Second-order bounds on the C1–C5 spin correlation in triplet cyclooctatetraene

Cyclooctatetraene, C₈H₈, is the planar ring CH–CH–CH–CH–CH–CH–CH–CH, numbered 1 to 8 in that order. The ring atoms lie on a circle in the yz plane, with z pointing from its centre to C1 and numbers increasing from +z towards +y, and outside bonds are radial. Its bonds, and their symmetric copies, are C1–C2 = 1.41 and C–H = 1.09 Å. Ĥ is the Coulomb Hamiltonian of 8 π electrons (48 more are frozen) in 8 orbitals: π₁² π₂² π₃² π₄¹ π₅¹ of Hartree–Fock (ROHF) in cc-pVDZ, and the 3 virtual π combinations closest to the STO-3G space. Its rounded integrals define a finite-basis problem, not the continuum one. Energies are in Eh, with totals counted from E(ROHF) = −307.506 Eh. The spin-averaged Fock levels are π₁ −0.481, π₂ −0.394, π₃ −0.394, π₄ −0.114, π₅ −0.114, π₆ 0.315, π₇ 0.315 and π₈ 0.463. Percentages are uncertified weights of vectors in excitations i → a of the ROHF determinant (only the largest are listed).

ψ is the lowest of 600 ³B₃g states (in D₂h), and A is the C1–C5 spin correlation, the scalar product of the π spins on the two atoms. Operators are projected on these states. Atomic orbitals are the valence STO-3G functions, projected on the active orbitals and Löwdin-orthogonalized. Enclose ⟨A⟩ in ψ with a width quadratic in the error of the trial states φ: Ritz vectors in the Hartree–Fock determinant's Krylov spaces. A sharp floor under the second level may be used. Bounds are rounded outwards. Widths are taken from the printed bounds; other table entries, intermediate steps and diagnostics use unrounded values.

As exceptions, shares of the width and ratios quoted in the text come from the printed numbers. The bound s on the sine of φ's angle to ψ is rounded up.

On the ³B₃g states, verified factorizations give A₋ = −0.75 ≤ A ≤ A₊ = 0.25. The second ³B₃g level (59% π₁ → π₅), rounded down, is β = 0.101. A verified Cholesky factorization of Ĥ − β plus a rank-one term proves that only ψ lies below it (this step needs the whole matrix, and is not timed below). Let E and a be the means in φ, r = (Ĥ − E)φ, σ = ‖r‖ and f = (A − a)φ. By Temple and Eckart, the sine of φ's angle to ψ is at most s = σ/√(σ² + (β − E)²).

For x ⊥ φ, subtracting [Ĥ, |x⟩⟨φ| − |φ⟩⟨x|] from A leaves ⟨A⟩ unchanged since ψ is an eigenstate (the hypervirial theorem). In φ, the mean becomes a′ = a − 2⟨r, x⟩ and the spread ρ = ‖f − Kx‖, where K is Ĥ − E projected off φ. Splitting ψ along and across φ then puts ⟨A⟩ between a′ ∓ 2sρ + s²(A∓ − a′ ∓ 2σ‖x‖), and solving Kx ≈ f removes the term linear in s.

Krylov 6 has E = −0.0923 and σ = 0.006355, so s = 0.006355/√(0.006355² + 0.1933²) ≈ 0.0329. It has a = 0.04110, ‖f‖ = 0.2471 and ⟨r, f⟩ = −5.86×10⁻⁵. On f, K has mean 0.56930 and root mean square 0.60971, so the best multiple is x = (0.56930/0.60971²) f = 1.53 f, with ρ = 0.2471×√(1 − (0.56930/0.60971)²) ≈ 0.0885. With x minimizing ρ among m vectors f, Kf, …:
m | ms | ρ | ‖x‖ | a′ | 2sρ | lower | upper
0 | – | 0.247 | 0 | 0.04110 | 0.0162 | 0.024 | 0.058
1 | 2 | 0.0885 | 0.378 | 0.04128 | 0.00581 | 0.034 | 0.048
2 | 5 | 0.0484 | 0.477 | 0.04129 | 0.00318 | 0.0372 | 0.0447
4 | 10 | 0.0171 | 0.564 | 0.04123 | 0.00112 | 0.0392 | 0.0426
8 | 15 | 0.00269 | 0.591 | 0.04123 | 0.000177 | 0.0401 | 0.0417
16 | 21 | 1.93×10⁻⁵ | 0.592 | 0.04123 | 1.27×10⁻⁶ | 0.0403 | 0.0415

At m = 16 the bounds are 0.04123 − 1.27×10⁻⁶ − 0.00108×(0.791 + 0.0075) and 0.04123 + 1.27×10⁻⁶ + 0.00108×(0.209 + 0.0075). The two terms in ρ are then 0.21% of the width, against 95% at m = 0. The last x is 16% π₁ → π₅, 11% π₃ → π₇ and 8.0% π₃² → π₇², and its largest contributions to a′ − a are 0.00012 (π₃² → π₇²), −8.9×10⁻⁵ (π₂ π₃ → π₄ π₅) and −8.7×10⁻⁵ (π₂ π₅ → π₄ π₇).

Diagonalization gives 0.041230, from which these errors are counted. Each row uses the first m within 15% of its best width (before clipping to A's range), and the last column divides its width by 0.0178, the distance from ROHF's 0.0234 to the uncertified true 0.0412 (A₋ or A₊ marks a bound no better than that):
φ | dimension | σ | s | error of a | of the last a′ | width at m = 0 | m used | lower | upper | relative width
ROHF | 1 | 0.243 | 0.924 | −0.018 | 0.0027 | 1.0 | 1 | A₋ | A₊ | 56
Krylov 2 | 2 | 0.116 | 0.556 | −0.012 | 0.00028 | 0.73 | 4 | −0.27 | 0.17 | 25
Krylov 4 | 4 | 0.0348 | 0.179 | −0.0019 | 6.6×10⁻⁵ | 0.22 | 8 | 0.013 | 0.051 | 2.1
Krylov 6 | 6 | 0.00636 | 0.0329 | −0.00013 | 9.5×10⁻⁷ | 0.034 | 16 | 0.0403 | 0.0415 | 0.067
Krylov 8 | 8 | 0.000989 | 0.00512 | 3.5×10⁻⁵ | 9.9×10⁻⁸ | 0.0051 | 16 | 0.041209 | 0.041237 | 0.0016

From Krylov 2 to Krylov 8, s falls 110-fold, the plain width 140-fold and the corrected one 16000-fold. The ROHF value, 0.0234375, is first excluded by Krylov 6, and Krylov 8 proves that correlation in this space raises ⟨A⟩ by 0.017771 to 0.017800. ⟨A⟩ is positive, as Krylov 4 is the first to prove.